Temple's bound with a proved gap for a 12-site piece of the triangular lattice in the Hubbard model

The sites, with one orbital each, lie on a triangular grid:

   1   2   3   4
 5   6   7   8   9  10
          11      12

The 20 nearest-neighbour bonds are 1–2–3–4, 5–6–7–8–9–10, 1–5, 1–6, 2–6, 2–7, 3–7, 3–8, 4–8, 4–9, 7–11, 8–11, 9–12 and 10–12. The Hamiltonian is H = −t Σ hᵢⱼ + U Σ nᵢ↑nᵢ↓, where hᵢⱼ = Σσ (c†ᵢσ cⱼσ + h.c.) hops along a bond. Here t = 1 and U = 3, so energies are in units of t.

With five electrons and total spin 3/2, this finite lattice model has 5,148 multiplets, with energies E₀ ≤ E₁ ≤ …. We bound E₀ from both sides, using only products of the Hamiltonian with vectors.

Bounds are rounded outwards: lower ones (including Temple's ρ) down, and upper ones (the mean energies) up. Differences and percentages come from the printed numbers.

Temple's inequality says that a state with mean energy m and variance σ² gives E₀ ≥ m − σ²/(ρ − m), provided that m < ρ ≤ E₁. It follows from ⟨(H − E₀)(H − ρ)⟩ ≥ 0. A Ritz value for E₁ is an upper bound, so it can't serve as ρ. But the repulsion is positive, so no level Eⱼ falls as U grows, and at U = 0 all are known. The one-electron levels are −3.7875, −2.6436, −1.8141, −0.6945, −0.4833, 0.6658, 0.7610, 1, 1.3149, 1.6031, 1.9330 and 2.1452. Listing their occupations from the lowest up, the free quartets begin:

level | occupations | energy
E₀ | 2111 | −12.7272
E₁ | 21101 | −12.5160
E₂ | 1211 | −11.5833
E₃ | 21011 | −11.3964
E₄ | 12101 | −11.3721
E₅ | 211001 | −11.3669

The free E₁ gives ρ = −12.516, but at U = 3 the best trial state has m = −11.964517, which is above it. So start from E₂ ≥ −11.584 and raise U in steps, with the start and the steps planned from the numerical low spectrum up to the final U. Eⱼ ≥ x means that at most j levels lie below x, so finding i of them in a window under x leaves at most j − i below the window, there and at all larger U. Residuals verify each value to 10⁻⁴ (0.01 s in all, without the planning).

U | known | eigenvalues found below that | conclusion
3 | E₂ ≥ −11.584 | −11.7426 | E₁ ≥ −11.743

So ρ = −11.743 is valid at U = 3. The trial states are Lanczos vectors grown from the free ground quartet, which has Σ⟨nᵢ↑nᵢ↓⟩ = 0.0138 + 0.0284 + 0.0472 + 0.0347 + 0.0040 + 0.0288 + 0.0816 + 0.0516 + 0.0187 + 2×0.0022 + 0.0206 = 0.3338, and so m ≈ −12.7272 + 3×0.3338. The tridiagonal matrix begins with −11.73, −2.43, −4.23, −5.04, −4.66 on its diagonal and 1.41, 2.40, 3.57, 3.13 beside it. Lehmann's bound is Temple's for the vector of the same Krylov space that makes it highest. Widths are shares of the 0.239 that m gains in all.

Lanczos steps | m ≥ E₀ | σ² | ρ − m | Temple | width | Lehmann | width
0 | −11.726 | 2.00 | −0.017 | no bound | – | no bound | –
1 | −11.936 | 0.124 | 0.193 | −12.58 | 269% | −12.55 | 257%
2 | −11.953 | 0.0309 | 0.210 | −12.11 | 66% | −12.07 | 49%
3 | −11.9598 | 0.0114 | 0.2168 | −12.013 | 22% | −11.996 | 15%
4 | −11.9619 | 0.00540 | 0.2189 | −11.987 | 11% | −11.977 | 6.3%
6 | −11.9633 | 0.00169 | 0.2203 | −11.9710 | 3.2% | −11.9667 | 1.4%
8 | −11.9638 | 0.000700 | 0.2208 | −11.9670 | 1.3% | −11.9650 | 0.50%
10 | −11.96405 | 0.000713 | 0.22105 | −11.9673 | 1.4% | −11.96457 | 0.22%
12 | −11.96436 | 0.000619 | 0.22136 | −11.9672 | 1.2% | −11.96453 | 0.071%
15 | −11.964503 | 0.000064 | 0.221503 | −11.96480 | 0.12% | −11.964519 | 0.0067%
20 | −11.964517 | 0.00000089 | 0.221517 | −11.964522 | 0.0021% | −11.964519 | 0.00084%

Taking E₀ ≈ −11.964517, after two steps the upper bound is off by 0.012 and Temple's by 0.15. The inequality allows the admixed states to sit at ρ, 0.222 above E₀, while their typical excitation energy σ²/(m − E₀) is 0.0309/0.012 ≈ 2.6. Temple's last bound is −11.964522, and Lehmann's best gives −11.964519 ≤ E₀ ≤ −11.964517. This quartet is nondegenerate, with the next at least 0.221517 higher.